Delsarte–Yudin bounds for 97 particles on the sphere S³ with the Yukawa repulsion exp(−4r)/r

N = 97 classical particles lie on the unit sphere in ℝ⁴, and r is the chord between two. The energy E sums exp(−4r)/r over all 4656 pairs, and E₀ is its minimum.

Bounds are rounded outwards (lower ones down, upper ones up). Gaps come from the printed bounds, and shares of the gap are rounded so that they add up.

Write exp(−4r)/r as f(t), with t = x·y = 1 − r²/2. The zonal polynomials of S³ are P₁ = t, P₂ = (4t² − 1)/3, P₃ = 2t³ − t, P₄ = (16t⁴ − 12t² + 1)/5, P₅ = (16t⁵ − 16t³ + 3t)/3, P₆ = (64t⁶ − 80t⁴ + 24t² − 1)/7, … By the addition theorem, each structure factor S_k = 1 + (2/97) Σ_pairs P_k(t) is a sum of squares. For h = Σ c_k P_k,
E = 4704.5 c₀ − 48.5 h(1) + Σ_pairs (f − h) + 48.5 Σ_(k≥1) c_k S_k,
so E₀ ≥ 4704.5 c₀ − 48.5 h(1) if h ≤ f and c₁, c₂, … ≥ 0.

Where should h touch f? The uniform moments are ⟨t^j⟩ = 0, 1/4, 0, 1/8, 0, 5/64, 0, 7/128, 0, … If S₁ to S_m vanished, a particle's 96 partners would have Σ t^j = 97⟨t^j⟩ − 1 = −1, 93/4, −1, 89/8, −1, 421/64, −1, 551/128, −1, … up to j = m. Rule m, the Gauss or Radau quadrature for these sums, puts w partners at each root t of a polynomial. As f's derivatives are nonnegative, its Hermite interpolant there is an h ≤ f. Each has c_k ≥ 0, and proves E₀ ≥ 48.5 Σ w f. The last column is the rule's own 1 + Σ w P_(m+1)(t), which no real configuration can make negative. The table skips some m, and its entries are calculated from the unrounded t and w.
m | polynomial | t (w) | f(t) | lower bound | S_(m+1)
1 | 96t + 1 | −0.010 (96) | 0.002386 | 11.1 | −31
2 | (t + 1)(380t − 89) | −1 (19.03), 0.234 (76.97) | 0.0001677, 0.005722 | 21.5 | −34
3 | 368t² + 12t − 89 | −0.508 (47.43), 0.476 (48.57) | 0.0005533, 0.01625 | 39.5 | −18
4 | (t + 1)(534t² − 154t − 89) | −1 (6.72), −0.289 (52.9), 0.577 (36.38) | 0.0001677, 0.001013, 0.02747 | 51.1 | −19
5 | 166t³ + 12t² − 79t − 2 | −0.715 (23.38), −0.025 (47.31), 0.668 (25.31) | 0.0003277, 0.002272, 0.04702 | 63.3 | −11
7 | 1072t⁴ + 160t³ − 744t² − 60t + 57 | −0.817 (12.58), −0.338 (33.31), 0.257 (34.52), 0.750 (15.59) | 0.0002558, 0.0008793, 0.006244, 0.08346 | 75.14 | −6.8
8 | (t + 1)(1520t⁴ − 288t³ − 912t² + 108t + 57) | −1 (1.61), −0.702 (18.2), −0.209 (32.9), 0.333 (29.81), 0.768 (13.48) | 0.0001677, 0.0003384, 0.001278, 0.008520, 0.09596 | 77.40 | −5.5
9 | 224t⁵ + 80t⁴ − 192t³ − 48t² + 30t + 3 | −0.880 (6.87), −0.551 (21.19), −0.092 (30.03), 0.388 (25.7), 0.778 (12.21) | 0.0002206, 0.0004954, 0.001835, 0.01080, 0.1043 | 78.488 | −1.3
10 | (t + 1)(1728t⁵ + 400t⁴ − 1440t³ − 240t² + 216t + 15) | −1 (0.59), −0.833 (8.47), −0.507 (21.09), −0.067 (28.89), 0.396 (24.91), 0.779 (12.05) | 0.0001677, 0.0002462, 0.0005553, 0.001988, 0.01123, 0.1054 | 78.600 | 5.2
At m = 11, the rule has a root outside (−1, 1). Rule 10 has S₁₂ = 7.7, S₁₃ = −5.0, S₁₄ = −1.3, S₁₅ = 1.6, S₁₆ = 0.82.

For an explicit h of degree 5, round the nodes to −0.7, −0.7, 0, 0, 0.7, 0.7 (doubled where h is tangent). Calculated unrounded and shown to 4 decimals, f's divided differences are
order 0: 0.0003, 0.0003, 0.0025, 0.0025, 0.0583, 0.0583
order 1: 0.0008, 0.003, 0.0082, 0.0797, 0.3979
order 2: 0.0032, 0.0074, 0.1021, 0.4546
order 3: 0.0061, 0.0676, 0.5036
order 4: 0.044, 0.3114
order 5: 0.191
h = 0.0003 + 0.0008(t + 0.7) + 0.0032(t + 0.7)² + 0.0061(t + 0.7)²t + 0.044(t + 0.7)²t² + 0.191(t + 0.7)²t²(t − 0.7)
= 0.0025 + 0.0082t − 0.0323t² − 0.0259t³ + 0.1777t⁴ + 0.191t⁵
= 0.0166 + 0.0549 P₁ + 0.0757 P₂ + 0.0825 P₃ + 0.0555 P₄ + 0.0358 P₅.
Here f − h = (t + 0.7)²t²(t − 0.7)² f⁽⁶⁾(ξ)/720 ≥ 0, h(1) = 0.321 and E₀ ≥ 62.

Rule 10 violates S₁₃ ≥ 0. Linear programs go further, with h ≤ f proved in interval arithmetic.
degree | k > 10 held at S_k ≈ 0 | nearest shells t (w) with w ≥ 0.01, uncertified | lower bound | next S_k ≤ −0.002 (k ≤ 30) | seconds
13 | 13 | −0.043 (26.67), 0.401 (24.4), 0.78 (11.99) | 78.632 | S₁₄ = −3.5 | 0.07
14 | 13, 14 | 0.01 (20.42), 0.407 (23.53), 0.78 (11.92) | 78.667 | S₁₅ = −3.8 | 0.09
15 | 13, 14, 15 | 0.152 (13.07), 0.431 (20.19), 0.782 (11.65) | 78.800 | S₁₆ = −1.5 | 0.09
16 | 13, 14, 15, 16 | 0.202 (12.48), 0.44 (18.57), 0.782 (11.6) | 78.814 | S₁₇ = −1.5 | 0.09
30 | 13, 14, 15, 16, 17, 21, 22, 26, 27 | 0.27 (12.64), 0.457 (15.42), 0.783 (11.49) | 78.856 | – | 0.2

The best of 1000 numerical descents has, numerically, 50 kinds of site, with t from −0.964 to 0.830. Its verified energy gives 78.856 ≤ E₀ ≤ 79.368. Relative to the upper bound, the gap is 86% at degree 1, 73% at 2, 50% at 3, 36% at 4, 20% at 5, 5.3% at 7, 2.5% at 8, 1.1% at 9, 0.97% at 10, 0.93% at 13, 0.88% at 14, 0.72% at 15, 0.70% at 16 and 0.65% at 30.

Of the remaining gap of 0.512, Σ (f − h) supplies 56.9% (all shares are uncertified, and from unrounded values). Here the trial's pairs are assigned to the relaxed optimum's nearest shell in t, for the first 7 of 10:
r | partners, relaxed | partners, trial | share of gap
0.659 | 11.5 | 11.88 | 52.0%
1.042 | 15.4 | 16.1 | 2.4%
1.208 | 12.6 | 12.16 | 0.1%
1.406 | 5.36 | 5.65 | under 0.1%
1.476 | 16.1 | 15.26 | under 0.1%
1.590 | 8.39 | 8.12 | under 0.1%
1.685 | 4.26 | 5.65 | under 0.1%
The S_k supply 43.1%, with 21.2% from those that the next table leaves out. Forbidding P_k at degree 30 adds the last column to the relative gap. A 0 means zero within the solvers' tolerance.
k | c_k | relaxed S_k | trial S_k | share of gap | loss
1 | 0.0744 | 0 | 2.5×10⁻⁶ | under 0.1% | 96%
2 | 0.115 | 0 | 0.00015 | 0.2% | 80%
8 | 0.0199 | 0 | 0.027 | 5.1% | 4.0%
9 | 0.00753 | 0 | 0.13 | 9.2% | 1.3%
10 | 0 | 0.82 | 1.4 | 0% | 0
11 | 0 | 5.7 | 4.9 | 0% | 0
12 | 0 | 2.3 | 1.7 | 0% | 0
13 | 0.00257 | 0 | 0.30 | 7.4% | 0.26%

No slack term can exceed the gap, so a ground state has every r ≥ 0.3 (by interval bounds on the last f − h; the trial's least is 0.582) and S₁ ≤ 0.512/(48.5c₁) ≤ 0.15, or |Σx| ≤ 3.9.